¹⁹F in Elliott's model with spin–orbit coupling: Casimir bounds

¹⁹F is modelled as one proton and two neutrons in the sd shell, a finite basis of six oscillator orbitals, outside ¹⁶O. In MeV,
H = −0.02 Q·Q − 2 Σl·s,
where Q = Σ √(16π/5) r²Y₂ is Elliott's quadrupole operator within the shell (oscillator length 1), and Σl·s is the spin–orbit coupling. Bound the ground-state energy E.

Bounds are rounded outwards (lower ones down, upper ones up). Gaps come from the printed numbers.

E is at least the sum of the terms' separate minima, which group theory bounds. Q·Q = 4C − 3L(L + 1) ≤ 4C, with the SU(3) Casimir C = λ² + μ² + λμ + 3λ + 3μ. The orbital symmetry is a Young diagram of 3 boxes, with at most four columns (for the four spin–isospin states). Its greatest C comes from giving its rows to orbitals (n_z, n_x, n_y) in an extreme order, with λ = Σ(n_z − n_x) and μ = Σ(n_x − n_y). For [3],
3·(2,0,0) = (6, 0, 0), so (λ, μ) = (6, 0) and C = 54.
The three diagrams are:
diagram | quanta | (λ, μ) | C | −0.08 C
[3] | (6, 0, 0) | (6, 0) | 54 | −4.32
[2 1] | 2·(2,0,0) + (1,1,0) = (5, 1, 0) | (4, 1) | 36 | −2.88
[1 1 1] | (2,0,0) + (1,1,0) + (1,0,1) = (4, 1, 1) | (3, 0) | 18 | −1.44

Next, l·s is 1 in d5/2, 0 in s1/2 and −3/2 in d3/2. Filling in that order with protons and with neutrons, Σl·s ≤ [1·1] + [2·1] = 3. Together, E ≥ −4.32 − 2·3 = −10.32 MeV.

The density-matrix conditions DQG (⟨O†O⟩ ≥ 0 for O quadratic in the nucleon operators) and T1, T2 (⟨O†O + OO†⟩ ≥ 0 for cubic O), averaged over isospin with ⟨T²⟩ ≥ 3/4, treat the terms together. The caps Q·Q ≤ 216 and Σl·s ≤ 3 can be added to them. Gaps to the best upper bound are shares of the quadrupole energy's cap, 4.32 MeV, and the relaxations' means are uncertified.
method | bound | gap | ⟨Q·Q⟩ | ⟨Σl·s⟩ | time
separate minima | ≥ −10.32 | 47% | – | – | –
DQG | ≥ −8.56 | 6.7% | 144.10 | 2.83 | 70 ms
DQG, caps | ≥ −8.56 | 6.7% | 144.10 | 2.83 | 80 ms
DQG, T1, T2 | ≥ −8.53 | 6.0% | 142.34 | 2.84 | 0.9 s
DQG, T1, T2, caps | ≥ −8.53 | 6.0% | 142.34 | 2.84 | 0.9 s
Hartree–Fock | ≤ −7.82 | – | 105.88 | 2.85 | 0.1 s
diagonalization | ≤ −8.27 | – | 127.42 | 2.86 | 10 ms

With T1 and T2, the caps add nothing to these digits. In the best trial state, the terms fall short of their caps by 0.02·(216 − 127.42) ≈ 1.77 MeV (Q·Q) and 2·(3 − 2.86) ≈ 0.28 MeV (Σl·s). In all, −8.53 ≤ E ≤ −8.27 MeV, with the lower bound from the row for DQG, T1 and T2, whose own certificate isn't printed. Since no other term can pass its cap, the ground state has ⟨Q·Q⟩ ≥ (8.27 − 2·3)/0.02 ≥ 113.